Bounds from closed walks for the Hubbard model on a chain with four-rings and four sites per cell at n = 1

Spin-½ electrons move on an infinite one-dimensional lattice with sites A, B, C and D in each cell. Each cell's bonds, with the far end's cell offset in brackets, are of four types:
  α: A–C
  β: A–D, B–C
  γ: B–D
  δ: B–B(1), D–D(1)
Coordination numbers are 2 for A and C, and 4 for B and D.

  H = −Σ_bonds t T_ij + Σ_sites U d_i,

with T_ij = Σ_σ (c†_iσ c_jσ + h.c.), n_i = n_i↑ + n_i↓ and d_i = n_i↑ n_i↓. Here t = 1 and U = 4. There is n = 1 electron per site, and e is the ground-state energy per site. What do closed walks prove about e and ⟨d⟩?

Bounds are rounded outwards (lower ones down, upper ones up). Gaps come from the printed bounds, as does the percentage after “at least”, which is rounded down.

The Langer–Mattis bound. The lattice is bipartite, so averaging over particle–hole conjugation makes every ⟨n_iσ⟩ = ½. Then b_iσ = (2n_i,−σ − 1)c_iσ has {b, b†} = 1 and ⟨{c, b†}⟩ = 0, so c and b obey Pauli's principle as two orbitals would. Since d = (c†b + b†c)/4 + n_σ/2, H is quadratic in them apart from U/4 per site, and a level ε of the hopping matrix gives the block [[ε, 0.5], [0.5, 0]] for each spin. Filling the negative levels gives
  e ≥ 1 − avg √(ε² + 1),
where avg is the mean over that matrix's spectrum. The Fermi sea in a staggered magnetic field ±Δ has ⟨d_i⟩ = ¼ − m_i², m_i being its staggered shift of ⟨n_i↑⟩. With |U|m² ≥ 2Δm − Δ²/|U|,
  e ≤ 1 + Δ²/4 − avg √(ε² + Δ²).

At wave number k the levels solve ε⁴ + (4 cos k)ε³ − (2 − 2 cos 2k)ε² − (8 cos k)ε − 2 − 2 cos 2k = 0. Let w count the walks of j steps to each site. Then Σw², averaged over the start, is M_2j = avg ε^2j.
  From A (and likewise C), by j:
    1: 1 on C, D. Σw² = 2.
    2: 2 on A, B; 1 on D(−1), D(1). Σw² = 10.
    3: 6 on D; 4 on C; 3 on B(−1), B(1); 1 on D(−2), A(−1), A(1), D(2). Σw² = 74.
    4: 16 on B; 11 on D(−1), D(1); 10 on A; 4 on B(−2), C(−1), C(1), B(2); 1 on D(−3), A(−2), A(2), D(3). Σw² = 666.
    5: 48 on D; 35 on B(−1), B(1); 26 on C; 17 on D(−2), D(2); 15 on A(−1), A(1); 5 on B(−3), C(−2), C(2), B(3); 1 on D(−4), A(−3), A(3), D(4). Σw² = 6562.
    6: 144 on B; 115 on D(−1), D(1); 74 on A; 62 on B(−2), B(2); 50 on C(−1), C(1); 24 on D(−3), D(3); 22 on A(−2), A(2); 6 on B(−4), C(−3), C(3), B(4); 1 on D(−5), A(−4), A(4), D(5). Σw² = 67618.
  From B (and likewise D), by j:
    1: 1 on B(−1), C, D, B(1). Σw² = 4.
    2: 4 on B; 2 on D(−1), A, D(1); 1 on B(−2), C(−1), C(1), B(2). Σw² = 32.
    3: 10 on D; 8 on B(−1), B(1); 6 on C; 3 on D(−2), A(−1), A(1), D(2); 1 on B(−3), C(−2), C(2), B(3). Σw² = 304.
    4: 32 on B; 24 on D(−1), D(1); 16 on A; 13 on B(−2), B(2); 11 on C(−1), C(1); 4 on D(−3), A(−2), A(2), D(3); 1 on B(−4), C(−3), C(3), B(4). Σw² = 3080.
    5: 96 on D; 80 on B(−1), B(1); 48 on C; 45 on D(−2), D(2); 35 on A(−1), A(1); 19 on B(−3), B(3); 17 on C(−2), C(2); 5 on D(−4), A(−3), A(3), D(4); 1 on B(−5), C(−4), C(4), B(5). Σw² = 32224.
    6: 304 on B; 256 on D(−1), D(1); 161 on B(−2), B(2); 144 on A; 115 on C(−1), C(1); 74 on D(−3), D(3); 62 on A(−2), A(2); 26 on B(−4), B(4); 24 on C(−3), C(3); 6 on 4 sites; 1 on 4 sites. Σw² = 343808.
So M_2 = (2 × 2 + 2 × 4)/4 = 3, M_4 = (2 × 10 + 2 × 32)/4 = 21, M_6 = (2 × 74 + 2 × 304)/4 = 189, M_8 = (2 × 666 + 2 × 3080)/4 = 1873, M_10 = 19393 and M_12 = 205713.

In x = ε², the square root has negative even derivatives and positive odd ones. So Gauss's quadrature overestimates its mean, and Radau's, with an extra node at x = 0, underestimates it.
  One Gauss node, at M_2: e ≥ 1 − √(3 + 1) ≥ −1.0000.
  One Radau node, at M_4/M_2 = 7 with weight M_2²/M_4 = 3/7, and Δ = 1.6: 1 + 0.64 − (4/7) × 1.6 − (3/7)√(7 + 2.56) gives e ≤ −0.5993.
More nodes are zeros of the orthogonal polynomials P_(j+1) = εP_j − a_j P_(j−1), with a_j = 3, 4, 3.5, 109/42, 5956/2289, 570920/162301. Each sum is of weight × square root, and its bound is certified from unrounded values.
  Gauss, to M_6: 2x² − 21x + 21 = 0 at 1.11932 and 9.38068; 0.77235 × 1.45579 + 0.22765 × 3.22191 ≈ 1.85785, so e ≥ −0.8579.
  Radau, to M_8, Δ = 1.5: 21x² − 275x + 602 = 0 at 2.77871 and 10.31652; 0.36213 × 1.50000 + 0.47502 × 2.24248 + 0.16285 × 3.54493 ≈ 2.18571, so e ≤ −0.6232.
  Gauss, to M_10: 327x³ − 5133x² + 18308x − 8934 = 0 at 0.57829, 4.41288 and 10.70608; 0.58935 × 1.25630 + 0.27606 × 2.32656 + 0.13459 × 3.42141 ≈ 1.84316, so e ≥ −0.8432.
  Radau, to M_12, Δ = 1.49: 4467x³ − 85833x² + 455868x − 572494 = 0 at 1.82105, 6.40361 and 10.99025; 0.28493 × 1.49000 + 0.45559 × 2.01026 + 0.14856 × 2.93662 + 0.11092 × 3.63460 ≈ 2.17981, so e ≤ −0.6247.
Walks of 16 steps give −0.8404 ≤ e ≤ −0.6249, and of 24 or 32 steps give −0.8399 ≤ e ≤ −0.6250, in <0.1 s. By Radau's rule the lower formula is at most −0.8397.

Anderson's bound instead spreads one cell of H − μN over equivalent terms of an operator h on the sites B0 A1 B1 C1 D1 B2, numbered from 1, and takes its lowest level over all particle numbers. Sites are named by position, so B1 is site B of cell 1. The best weights, at μ = 2, round to
  h = −T_24 − 0.56 T_25 − 1.44 T_34 − T_35 − 2(T_13 + T_36)/2 + 3.66 d_2 + 4.34 d_4 + 0.21(d_1 + d_6)/2 + 7.99 d_3 − 0.2 d_5 − 1.83 n_2 − 2.17 n_4 − 0.1(n_1 + n_6)/2 − 4 n_3 + 0.1 n_5.
With 0, 1, 2, … electrons the lowest levels are about 0.00, −5.32, −8.83, −10.48, −11.315, −11.343, −11.346, −11.343, −11.310, −10.47, −8.82, −5.32, 0.00. The proved minimum gives e ≥ [−11.3458 + 2 × 4]/4 ≥ −0.8365. A separate certificate, not shown, has less rounded coefficients, and its own minimum over all particle numbers gives −0.8364.
Below, U varies, and the best bounds' gap is relative to |upper bound|.
U | Langer–Mattis | cluster | upper bound | gap
1 | −1.2197 | −1.3208 | −1.1705 | 4.2%
2 | −1.0628 | −1.1271 | −0.9399 | 13%
4 | −0.8399 | −0.8364 | −0.6250 | 34%
8 | −0.5778 | −0.5137 | −0.3542 | 45%
16 | −0.3425 | −0.2648 | −0.1846 | 43%
The cluster is better at U = 4, 8 and 16. At large U the two formulas tend to −6/|U| and −3/|U|.

At U = 4, a matrix-product state of bond dimension 100 improves the upper bound to −0.7019, so at least 35% of the gap between the two 32-step bounds lies on the upper side. Thus −0.8364 ≤ e ≤ −0.7019. The lower bound comes from the separate certificate for the cluster. Since e is concave in U with slope ⟨d⟩, the chord to U = 8 gives ⟨d⟩ ≥ (−0.5137 + 0.7019)/4 ≥ 0.047, and that to U = 1 gives ⟨d⟩ ≤ (−0.7019 + 1.2197)/3 ≤ 0.173. Uncertified, the lower formula's slope is 0.091, and the best trial state has 0.108.